A sum of squares for the transverse-field Ising model on a triangle with a tail

Each site has a spin ½ with Pauli matrices X, Y, Z, and a string is a product of these. Enclose the lowest eigenvalue E₀ of
  H = 3Z₁Z₂ + 3Z₁Z₃ + 3Z₂Z₃ + Z₃Z₄ − X₁ − X₂ − X₃ − X₄

Bounds are rounded outwards (lower ones down, upper ones up). Unless stated otherwise, percentages come from the rounded numbers as printed.

Giving each term its own lowest eigenvalue, E₀ ≥ −14. The aim is to write the energy as a constant plus squares A†A, whose means cannot be negative. H is unchanged by the site permutation (1 2). Average the ground state over the group that this generates, and write ≃ between operators that then have equal means. Then H ≃ 3Z₁Z₂ + 6Z₁Z₃ + Z₃Z₄ − 2X₁ − X₃ − X₄. In A†A, two strings with real coefficients leave a cross term only if they commute, and a relative factor i reverses that. Take
  A₁ = 4 − 5X₃ + iY₁Z₃ + 3iY₂Z₃ + 3iY₃Z₄
    A₁†A₁ = 60 − 40X₃ − 10Y₁Y₃ − 30Y₂Y₃ + 30Z₃Z₄ + 6Y₁Y₂ ≃ 60 − 40X₃ − 40Y₁Y₃ + 30Z₃Z₄ + 6Y₁Y₂
  A₂ = 11 + 9Z₁Z₂ + 11Z₁Z₃ + 3Z₂Z₃ − 5X₁ + X₃ − iZ₁Y₂ − 2iY₁Z₃ + 4iY₂Z₃ − 3iZ₁Y₃
    A₂†A₂ = 388 + 264Z₁Z₂ + 274Z₁Z₃ + 264Z₂Z₃ − 154X₁ − 44X₃ + 6X₂ − 66X₁Z₂Z₃ + 66Z₁X₂Z₃ + 2X₁X₃ − 6Y₁Y₂ + 26Y₁Y₃ + 14Y₂Y₃ ≃ 388 + 264Z₁Z₂ + 538Z₁Z₃ − 148X₁ − 44X₃ + 2X₁X₃ − 6Y₁Y₂ + 40Y₁Y₃
  A₃ = 2Z₃ + 3Z₄ − 3iY₄
    A₃†A₃ = 22 + 12Z₃Z₄ − 18X₄
Let W = A₁†A₁ + A₂†A₂ + 5A₃†A₃, and compare it with the energy term by term:
operator | coefficient in W | in 90H
Z₁Z₂ | 264 | 270
Z₁Z₃ | 538 | 540
Z₃Z₄ | 30 + 5·12 = 90 | 90
X₁ | −148 | −180
X₃ | −40 − 44 = −84 | −90
X₄ | 5·(−18) = −90 | −90
Y₁Y₃ | −40 + 40 = 0 | 0
Y₁Y₂ | 6 − 6 = 0 | 0
X₁X₃ | 2 | 0
1 | 60 + 388 + 5·22 = 558 | 0
So 90H ≃ W − 558 + 6Z₁Z₂ + 2Z₁Z₃ − 32X₁ − 6X₃ − 2X₁X₃. As ⟨W⟩ ≥ 0 and no string's mean exceeds 1 in size, E₀ ≥ (−558 − 6 − 2 − 32 − 6 − 2)/90 = −101/15 ≥ −6.7334.

For an upper bound, start from the state with X₁ = X₂ = X₃ = X₄ = 1. With c = cos θ and s = sin θ, U = exp(iθG/2) has U†PU = cP + i·sPG if P anticommutes with G. Apply U in turn for
  G = Y₁Z₃, c₁ = 3/5, s₁ = −4/5
  G = Z₂Y₃, c₂ = 12/13, s₂ = −5/13
  G = Z₃Y₄, c₃ = 4/5, s₃ = −3/5
Only products of the fixed strings have nonzero means in the starting state, so ⟨Z₁Z₂⟩ = 0, ⟨Z₁Z₃⟩ = s₁c₂ = −48/65, ⟨Z₂Z₃⟩ = c₁s₂ = −3/13, ⟨Z₃Z₄⟩ = s₃ = −3/5, ⟨X₁⟩ = c₁ = 3/5, ⟨X₂⟩ = c₂ = 12/13, ⟨X₃⟩ = c₁c₂c₃ = 144/325, ⟨X₄⟩ = c₃ = 4/5. This gives ⟨H⟩ = 3·(−48/65) + 3·(−3/13) − 3/5 − 3/5 − 12/13 − 144/325 − 4/5 = −2039/325 ≤ −6.2738.

Hence −6.7334 ≤ E₀ ≤ −6.2738, a gap of 7.3% of the trial energy's depth below the spectrum's mean (at 0). Numerically (uncertified) E₀ ≈ −6.4827, so the lower bound has 55% of the slack. Of the unrounded lower bound's slack in the ground state, in shares rounded to add up, the squares in turn hold 12%, 13%, 10%, and the leftover terms 65%.